Coupled CH₃ tops in 1-bromo-2-methylpropene

In 1-bromo-2-methylpropene (SMILES CC(C)=CBr), top 1 is a CH₃ on C and top 2 a CH₃ on C, with top 1 nearer to the Br atom. Let φᵢ be top i's angle from the potential's minimum, right-handed about the bond that points out to it. With pᵢ = −i∂/∂φᵢ, yᵢ = 1 − cos 3φᵢ and sᵢ = sin 3φᵢ, the model on the torus is, in cm⁻¹,

H = 5.32p₁² + 5.51p₂² − 0.04p₁p₂ + 105y₁ + 418y₂ + 47y₁y₂ − 44s₁s₂.

The potential was fitted to MP2/def2-TZVP energies of relaxed structures (rms error 9 cm⁻¹), and the kinetic terms come from the moments of inertia; the rounded numbers define H. Each pᵢ is conserved modulo 3. Let E(σ₁,σ₂) be the lowest level with pᵢ ≡ σᵢ, and bound E(0,0), E(1,0), E(0,1), E(1,1) and E(1,−1) well enough to order them. All claims are about this model, not about experiment.

Bounds, including derived ones and the separated tops' levels, are rounded outwards (lower ones down, upper ones up), unless marked ≈. The percentage comes from the printed numbers.

First separate the tops, using −0.04p₁p₂ ≥ −0.02(p₁² + p₂²), 47y₁y₂ ≥ 0 and −44s₁s₂ ≥ −22(s₁² + s₂²). Then H ≥ h₁ + h₂, with h₁ = 5.3p₁² + 105y₁ − 22s₁² and h₂ = 5.49p₂² + 418y₂ − 22s₂². Plane waves with a bounded tail give their two lowest levels from below: h₁ has 39.263 and 119.231 for σ = 0, and 39.434 and 116.378 for σ = ±1; h₂ has 93.924 and 276.808 for σ = 0, and 93.924 and 276.8 for σ = ±1. The sum of the two tops' lowest levels bounds a sector's lowest level. The smaller sum with one top excited, β, bounds its next level.

sector | separable bound | β
(0,0) | 133.187 | 213.155
(1,0) | 133.358 | 210.302
(0,1) | 133.187 | 213.155
(1,1) | 133.358 | 210.302
(1,−1) | 133.358 | 210.302

Against the upper bound E(0,0) ≤ 146.376901 found below, this is 13.2 too low (9.0% of E(0,0), in 400 ms), whereas the product state closest to the last Ritz vector below gives E(0,0) ≤ 146.80, 0.42 higher. Switching on one coupling at a time (uncertified), −0.04p₁p₂ moves the level by −0.00020 and leaves a slack of 0.25; 47y₁y₂ moves the level by 1.4 and leaves a slack of 1.4; −44s₁s₂ moves the level by −0.45 and leaves a slack of 12.

In waves with pᵢ = σᵢ + 3kᵢ, the diagonal is the kinetic energy plus 570, and the elements for a step in (p₁, p₂) are −76 for ±(3, 0), −232.5 for ±(0, 3), 22.75 for ±(3, 3) and 0.75 for ±(3, −3). Keep |kᵢ| ≤ M. The Ritz vector's mean and variance, evaluated exactly, go into Temple's inequality with β. In the table it first beats the separable bound at M = 3, where it is 146.726 − 359.80/(213.155 − 146.726) ≈ 141.31 for E(0,0). Differences between sectors are taken before the levels' bounds are rounded.

M | E(0,0) | E(1,0) − E(0,0) | E(0,1) − E(0,0) | E(1,1) − E(1,−1) | time
1 | [−1732, 202] | [−3291, 1936] | [−2939, 1938] | [−7634, 7744] | 8 ms
2 | [88, 153] | [−68, 64] | [−72, 66] | [−78, 78] | 20 ms
3 | [141.3, 146.8] | [−6, 6] | [−8, 6] | [−8, 8] | 30 ms
4 | [146.16, 146.39] | [−0.12, 0.35] | [−0.38, 0.24] | [−0.40, 0.40] | 60 ms
5 | [146.3726, 146.3771] | [0.1158, 0.1249] | [−0.009, 0.005] | [−0.010, 0.010] | 80 ms
6 | [146.376854, 146.376902] | [0.12042, 0.12053] | [−0.00001, 0.00017] | [−0.00013, 0.00013] | 100 ms
7 | [146.376900, 146.376901] | [0.12047, 0.12048] | [0.0001151, 0.0001164] | [−10×10⁻⁷, 9×10⁻⁷] | 100 ms
8 | [146.376900, 146.376901] | [0.12047, 0.12048] | [0.00011602, 0.00011604] | [−5.19×10⁻⁸, −4.38×10⁻⁸] | 200 ms
9 | [146.376900, 146.376901] | [0.12047, 0.12048] | [0.00011603, 0.00011604] | [−4.7840×10⁻⁸, −4.7816×10⁻⁸] | 300 ms

The sign of E(1,0) − E(0,0) is fixed at M = 5, the sign of E(0,1) − E(0,0) is fixed at M = 7 and the sign of E(1,1) − E(1,−1) is fixed at M = 8. The last row's bounds also put E(1,0) − E(0,1) in [0.12035, 0.12036] and E(1,1) − E(1,0) in [0.00011624, 0.00011625], so the order in 1-bromo-2-methylpropene is E(0,0) < E(0,1) < E(1,0) < E(1,1) < E(1,−1). The splitting E(1,0) − E(0,0) is 3.6115 to 3.6119 GHz. For independent tops the splittings would add; here the mean of E(1,±1) departs from that by an amount in [2.41×10⁻⁷, 2.42×10⁻⁷]. Alone, and uncertified, −0.04p₁p₂ would make E(1,1) − E(1,−1) equal to −2.0×10⁻⁸, and −44s₁s₂ to 1.1×10⁻⁹.

Gaps and ratios use the printed bounds unless stated. Intermediate decimals and uncertified values are each rounded from full precision. The conclusions use the row M = 9.